Two-orbital bosons with pair exchange on the Cairo pentagonal lattice at filling 2

Each site of the infinite Cairo pentagonal lattice holds any number of bosons a and b, with n = n_a + n_b. An A site (1/3 of all) has 4 AB bonds, and a B site has 2 AB bonds and 1 BB bond.
H = −Σ_AB K_ij − Σ_BB K_ij + Σ u_i, with K_ij = a_i†a_j + b_i†b_j + h.c. and u = (75/2)n(n − 1) − (15/2)(a†² + b†²)(a² + b²).
Bound e, the lowest energy per site at mean density ⟨n⟩ = 2.

Bounds and percentage ranges are rounded outwards (lower ends down, upper ends up), and the tail's coefficients down. Gaps and other percentages come from the printed numbers.

Anderson's bound writes H as a sum of overlapping cluster Hamiltonians h, each at least its lowest level. A chemical potential handles the density: replacing u by v = u − 60n shifts e by −120. Each h conserves N = Σ n, so small N can be diagonalized (levels at or near the minimum are rounded down, to certified floors). For the tail of large N, h is bounded by a sum of one-site floors, since ±K_ij ≤ n_i + n_j, and (a†² + b†²)(a² + b²) ≤ n² gives u ≥ −(75/2)n + 30n².
An AB bond, from A to B, has h = −K₁₂ + ¼v₁ + (1/3)v₂. For N = 0…4 the lowest levels are 0, −20.193, −35.315, −40.823, −44.117. For whole n the floor is 7.5n² − 25.375n ≥ 10n − 40.75 on A and 10n² − 33.5n ≥ 10n − 47 on B, so h ≥ 10N − 87.75, which is at least −37.75 from N = 5 on.
A BB bond has h = −K₁₂ + (1/3)(v₁ + v₂). For N = 0…4 the lowest levels are 0, −21, −40.262, −46.236, −50.3191. For whole n the floor is 10n² − 33.5n ≥ 20n − 70.5 on each end, so h ≥ 20N − 141, which is at least −41 from N = 5 on.
So e ≥ 120 + 4/3 × (−44.117) + 1/3 × (−50.3191) ≥ 44.404.

For the star of bonds around an A site, let h be 0.93u − 75.3n at the centre, plus the mean of 0.1u − 5n − 2K over its 4 AB neighbours. For N = 0…15 the lowest levels are 0, −75.314, −108.812, −110.145, −111.44, −112.693, −113.901, −114.117, −114.286, −114.405, −114.4851, −112.887, −111.221, −109.461, −107.604, −104.898. For whole n the floor is 27.9n² − 112.175n ≥ 3n − 118.75 on the centre and 0.75n² − 2.6875n ≥ 3n − 10.75 on each of 4 tips, so h ≥ 3N − 161.75, which is at least −113.75 from N = 16 on.
For the star of bonds around a B site, let h be 0.93u − 74.8n at the centre, plus the mean of 0.035u − 1.6n − K over its 2 AB neighbours, plus 0.02u − 1.2n − 0.5K for its BB neighbour. For N = 0…13 the lowest levels are 0, −74.81, −107.797, −109.019, −109.865, −110.664, −110.987, −111.042, −111.0519, −109.911, −108.674, −107.335, −105.361, −103.278. For whole n the floor is 27.9n² − 111.175n ≥ 3n − 116.75 on the centre, 0.525n² − 1.95625n ≥ 3n − 11.657 on each of 2 tips and 0.6n² − 2.45n ≥ 3n − 12.25 on one tip, so h ≥ 3N − 152.314, which is at least −110.314 from N = 14 on.
The stars add up to H with u replaced by u − 78.5n, so e ≥ 157 + 1/3 × (−114.4851) + 2/3 × (−111.0519) ≥ 44.803.

Trial states bound e from above. The best Gutzwiller product of one-site states that was found has n = 2 on A, and n = 2 on B. On-site energy 45 and hopping 0 give, allowing 0.001 for rounding errors, e ≤ 45.001. Products of clusters of 2 sites, holding 1/4 of the AB bonds and 1/2 of the BB bonds, give 44.947. Those of 3 sites, holding 1/4 of the AB bonds and all the BB bonds, give 44.929. A pair gas starts from n = 2 everywhere, each site in its lowest state, with energy 45. Exciting a bond to the normalized first-order correction to its two sites costs Δ = 75, with matrix element τ = 2√2 on AB and BB bonds. Let ψ be the square root of a distribution that excites disjoint bonds with weight y² each, y = 0.037. As ψ ≥ 0 and no off-diagonal element of H is positive, other hops can be dropped, and a bond that is excited with probability w adds at most w(Δ − 2τ/y). The monomer–dimer recursion gives w ≥ 0.001357 and 0.001359. With 4/3 and 1/3 bonds per site that adds at most −0.176, so e ≤ 44.824.

In the table, a cluster's bonds first have equal weights within a class, each with its share of its ends. Then each u, n and bond gets its own weight. The chemical potential is optimized for every entry. Sectors up to the listed N (lower for a row's smaller clusters) are certified one by one, on symmetric states, which hold the lowest level by Perron–Frobenius. An asterisk means that the tail's floor is reached, so a higher N could do better. Gaps from the reweighted bounds to 44.824 are relative to T = 0.346, the size of the retained hopping energy in the pair gas.
clusters | sites | N ≤ | states in the largest sector | e ≥ (equal) | e ≥ (reweighted) | gap | seconds
bonds | 2, 2 | 18 | 1330 | 44.405 | 44.409 | 120% | 1
pairs of adjacent bonds of one class + BB bonds | 3, 3, 2 | 9 | 1036 | 44.566 | 44.634 | 55% | 0.8
stars | 5, 4 | 14 | 45295 | 44.725 | 44.803* | 6.1% | 50

For the stars, leaving the weights of n, of u or of the bonds unoptimized gives 44.741, 44.725 or 44.791. With all weights free, also making equivalent sites agree on every P(n) up to n = 5 gives 44.804. Thus 44.804 ≤ e ≤ 44.824, and the Gutzwiller bound is too high by 51% to 57% of T.

With the hopping scaled by s, using reweighted pairs of adjacent bonds of one class + BB bonds (the Gutzwiller bound stays at 45.001):
s | e ≥
1/4 | 44.977
1/2 | 44.910
3/4 | 44.796
5/4 | 44.421
3/2 | 44.157
2 | 43.467
As e is concave in s, the true hopping energy at s = 1 is at least (44.157 − 44.824)/0.5 = −1.334 and at most (44.824 − 44.977)/0.75 = −0.204.